A sum of squares for two coupled anharmonic coordinates

(a) A particle in two dimensions has H = −∇² + V with V = 2x⁴ + x²y²/4 + 2y⁴ − 4xy² (ħ²/2m = 1). E₀ is its lowest energy. Enclose E₀ between a sum of squares and a Gaussian.
(b) As in (a), with V = 2x⁴ + x²y²/2 + 2y⁴ − 4xy².
(c) As in (a), with V = 2x⁴ + 4x²y² + 2y⁴ − 4xy².

Bounds are rounded outwards (lower ones down, upper ones up). Gaps and percentages come from the rounded numbers as printed.

(a) For any real vector field W, H = ΣAᵢ†Aᵢ + U with Aᵢ = ∂ᵢ + Wᵢ and U = V + div W − |W|². So E₀ ≥ min U.

W = (x/2, y/2) has div W = 1 and |W|² = x²/4 + y²/4, so
  U = 2x⁴ + x²y²/4 + 2y⁴ − 4xy² − x²/4 − y²/4 + 1
    = 2(x² − 3y²/16 − 5/16)² + (247/128)(y² − 128x/247 − 5/13)² + (xy − y)² + (119/247)(x − 95/119)² + 101/476
and E₀ ≥ 101/476 > 0.21.

W = (x − 1/3, 2y/3) has div W = 5/3 and |W|² = x² + 4y²/9 − 2x/3 + 1/9, so
  U = 2x⁴ + x²y²/4 + 2y⁴ − 4xy² − x² − 4y²/9 + 2x/3 + 14/9
    = 2(x² − 3y²/16 − 5/12)² + (247/128)(y² − 128x/247 − 1012/2223)² + (xy − y)² + (110/741)(x − 271/330)² + 6311/8910
and E₀ ≥ 6311/8910 > 0.70.

W = (3x/2 − 5y²/4, 3y/4) has div W = 9/4 and |W|² = 25y⁴/16 − 15xy²/4 + 9x²/4 + 9y²/16, so
  U = 2x⁴ + x²y²/4 + 7y⁴/16 − xy²/4 − 9x²/4 − 9y²/16 + 9/4
    = 2(x² + y²/16 − 31/48)² + (55/128)(y² − 16x/55 − 7/15)² + (49/165)(x − 11/56)² + 755/576
and E₀ ≥ 755/576 > 1.31.

Upper bound. Let ψ² be Gaussian with variances (α, β) and mean (x₀, 0), so that its kinetic energy is 1/(4α) + 1/(4β). Here ⟨V⟩ = 2x₀⁴ + 12x₀²α + 6α² + x₀²β/4 + αβ/4 + 6β² − 4x₀β. With α = 1/4, β = 1/4 and x₀ = 1/4, E₀ ≤ (1 + 1) + (73/128 + 5/256 + 3/8 − 1/4) = 695/256 < 2.72.

So 1.31 ≤ E₀ ≤ 2.72, a gap of 48% of the zero-point energy (2.94). Numerically (uncertified) E₀ ≈ 2.514. On the same scale the lower bounds 0.21, 0.70 and 1.31 miss it by 78%, 62% and 41%, and the upper by 7.0%.

(b) W = (x, y) has div W = 2 and |W|² = x² + y², so
  U = 2x⁴ + x²y²/2 + 2y⁴ − 4xy² − x² − y² + 2
    = 2(x² − y²/8 − 1/2)² + (63/32)(y² − 32x/63 − 4/7)² + (xy − y)² + (31/63)(x − 36/31)² + 6/31
and E₀ ≥ 6/31 > 0.19.

W = (x − 1/2, y) has div W = 2 and |W|² = x² + y² − x + 1/4, so
  U = 2x⁴ + x²y²/2 + 2y⁴ − 4xy² − x² − y² + x + 7/4
    = 2(x² − 3y²/16 − 1/2)² + (247/128)(y² − 160x/247 − 120/247)² + (5/4)(xy − 3y/5)² + (47/247)(x − 53/94)² + y²/20 + 69/94
and E₀ ≥ 69/94 > 0.73.

W = (3x/2 − 5y²/4, 3y/4) has div W = 9/4 and |W|² = 25y⁴/16 − 15xy²/4 + 9x²/4 + 9y²/16, so
  U = 2x⁴ + x²y²/2 + 7y⁴/16 − xy²/4 − 9x²/4 − 9y²/16 + 9/4
    = 2(x² + y²/8 − 5/8)² + (13/32)(y² − 4x/13 − 4/13)² + (11/52)(x − 2/11)² + 501/352
and E₀ ≥ 501/352 > 1.42.

Upper bound. Here ⟨V⟩ = 2x₀⁴ + 12x₀²α + 6α² + x₀²β/2 + αβ/2 + 6β² − 4x₀β. With α = 1/4, β = 1/4 and x₀ = 1/4, E₀ ≤ (1 + 1) + (73/128 + 5/128 + 3/8 − 1/4) = 175/64 < 2.74.

So 1.42 ≤ E₀ ≤ 2.74, a gap of 46% of the zero-point energy (2.90). Numerically (uncertified) E₀ ≈ 2.544. On the same scale the lower bounds 0.19, 0.73 and 1.42 miss it by 81%, 63% and 39%, and the upper by 6.8%.

(c) W = (x, y) has div W = 2 and |W|² = x² + y², so
  U = 2x⁴ + 4x²y² + 2y⁴ − 4xy² − x² − y² + 2
    = 2(x² + y²/2 − 1/2)² + (3/2)(y² − 2x/3 − 1/6)² + 2(xy − y/2)² + (1/3)(x − 1/2)² + 11/8
and E₀ ≥ 11/8 > 1.37.

W = (4x/3 − 1/6, y) has div W = 7/3 and |W|² = 16x²/9 + y² − 4x/9 + 1/36, so
  U = 2x⁴ + 4x²y² + 2y⁴ − 4xy² − 16x²/9 − y² + 4x/9 + 83/36
    = 2(x² + y²/3 − 19/36)² + (16/9)(y² − 3x/8 − 13/48)² + (8/3)(xy − y/2)² + (1/12)(x + 1/2)² + 115/72
and E₀ ≥ 115/72 > 1.59.

W = (5x/3 − y², 4y/3) has div W = 3 and |W|² = y⁴ − 10xy²/3 + 25x²/9 + 16y²/9, so
  U = 2x⁴ + 4x²y² + y⁴ − 2xy²/3 − 25x²/9 − 16y²/9 + 3
    = 2(x² + 11y²/16 − 25/36)² + (7/128)(y² − 68/63)² + (5/4)(xy − 4y/15)² + 29y²/180 + 1118/567
and E₀ ≥ 1118/567 > 1.97.

Upper bound. Here ⟨V⟩ = 2x₀⁴ + 12x₀²α + 6α² + 4x₀²β + 4αβ + 6β² − 4x₀β. With α = 1/4, β = 1/4 and x₀ = 1/8, E₀ ≤ (1 + 1) + (865/2048 + 17/64 + 3/8 − 1/8) = 6017/2048 < 2.94.

So 1.97 ≤ E₀ ≤ 2.94, a gap of 33% of the zero-point energy (2.93). Numerically (uncertified) E₀ ≈ 2.860. On the same scale the lower bounds 1.37, 1.59 and 1.97 miss it by 51%, 43% and 30%, and the upper by 2.7%.